12 repelling beads joined by 21 springs

Classical beads a to l move in three dimensions. Each of the springs ab, aj, ak, al, bc, bi, bj, cd, cg, ch, de, di, dj, ef, ei, el, fg, gh, gk, hi, hj has the energy r²/2, and each of the 66 pairs of beads adds 1/r, r being their distance. Springs can cross. Enclose the lowest energy E₀.

Bounds are rounded outwards (lower ones down, upper ones up), the best c down, and energies in other dimensions up. Unless stated otherwise, gaps come from the printed bounds, and shares of the gap are rounded so that they add up.

For any w > 0, 1/r ≥ m(w) − wr²/2 with m = (3/2)w^(1/3), and equality at w = 1/r³. Giving each pair a weight w leaves Σ m(w) plus a quadratic form in the positions, with the matrix Ω = L − L(w), where L is the springs' graph Laplacian and L(w) that of the weights. So Ω ⪰ 0 proves E₀ ≥ Σ m(w).

Equal weights. The degrees are 4, 4, 4, 4, 4, 2, 4, 4, 4, 4, 2, 2, and det(λ − L) = λ(λ − 3)²(λ − 4)²(λ − 7)(λ² − 7λ + 8)³. Its lowest nonzero root, 1.4384, must cover the eigenvalue 12w of L(w), so w = 0.1198 (rounded down) and E₀ ≥ 48.80.

Paths. There are 21, 36, 9 pairs at graph distances D = 1, 2, 3. Try w = c/D³. By Cauchy–Schwarz a pair's r² is at most D times the sum of r² along a shortest path, so it loads each spring there by c/D², shared equally among such paths. The loads, divided by c, are
ak al ef el fg gk: 1 + 4/4 + (5/2)/9 = 2.2778
ab aj cg de ei gh: 1 + 4/4 + 1/9 = 2.1111
bc bi cd dj hi hj: 1 + (10/3)/4 + 1/9 = 1.9444
bj ch di: 1 + (4/3)/4 = 1.3333
Loads up to 1 keep Ω ⪰ 0, so c ≈ 0.4390. The unrounded c gives m ≈ 1.1400, 0.5700, 0.3800 and E₀ ≥ 47.88. Testing Ω directly allows c = 0.5777, for 52.46.

Free weights. E is convex in the Gram matrix of the beads, so its minimum in 11 dimensions is easy to find, and its unrounded distances give the best w, here rounded down.
pairs | D | r | w | m | r in 3D
ab aj cg de ei gh | 1 | 1.339 | 0.416 | 1.1198 | 1.15–1.57
ak al ef el fg gk | 1 | 1.439 | 0.335 | 1.0418 | 1.43–1.48
bc bi cd dj hi hj | 1 | 1.346 | 0.41 | 1.1143 | 1.01–1.76
bj ch di | 1 | 1.021 | 0.939 | 1.4689 | 0.84–0.85
ac ad ah ai be bg ce dg eh ej gi gj | 2 | 2.088 | 0.109 | 0.7165 | 1.83–2.46
ae ag eg | 2 | 2.061 | 0.114 | 0.7273 | 2.06–2.16
bd bh ci cj dh ij | 2 | 1.527 | 0.28 | 0.9813 | 1.50–1.58
bk bl cf ck df dl fh fi hk il jk jl | 2 | 2.209 | 0.0928 | 0.6791 | 1.85–2.62
fk fl kl | 2 | 2.352 | 0.0768 | 0.6376 | 2.28–2.37
af ek gl | 3 | 2.631 | 0.0549 | 0.5701 | 2.53–2.68
bf cl dk fj hl ik | 3 | 2.794 | 0.0458 | 0.5367 | 2.74–3.08
Ω has the diagonal 1.779, 0.816, 0.816, 0.816, 1.779, 0.659, 1.779, 0.816, 0.816, 0.816, 0.659, 0.659, and exact elimination finds only the positive pivots 1.78, 0.624, 0.317, 0.333, 1.00, 0.183, 0.03, 0.05, 0.006, 0.005, 0.004. So E₀ ≥ 55.72. Weights of 14 digits (<0.01 s) give 55.76, and with the best of 150 descents in 3D,
55.76 ≤ E₀ ≤ 56.74.

Relative to the upper bound, the gap is 14% with equal weights, 16% with paths, 7.5% with the best c and 1.7% with free weights. The relaxed optimum spans 5 dimensions (numerically), with Σx² = 7.13, 6.44, 6.44, 0.782, 0.782 along its principal axes. The trial has Σx² = 8.22, 7.39, 6.76. Of the gap, from unrounded values, 3.3% is the quadratic form Ω, and the tangents lose 96.7%, led by the rows of bc (45.1%), bj (14.8%) and bk (12.5%). The best energies found in 1D (78.66) and in 2D (59.73) obey the same bound.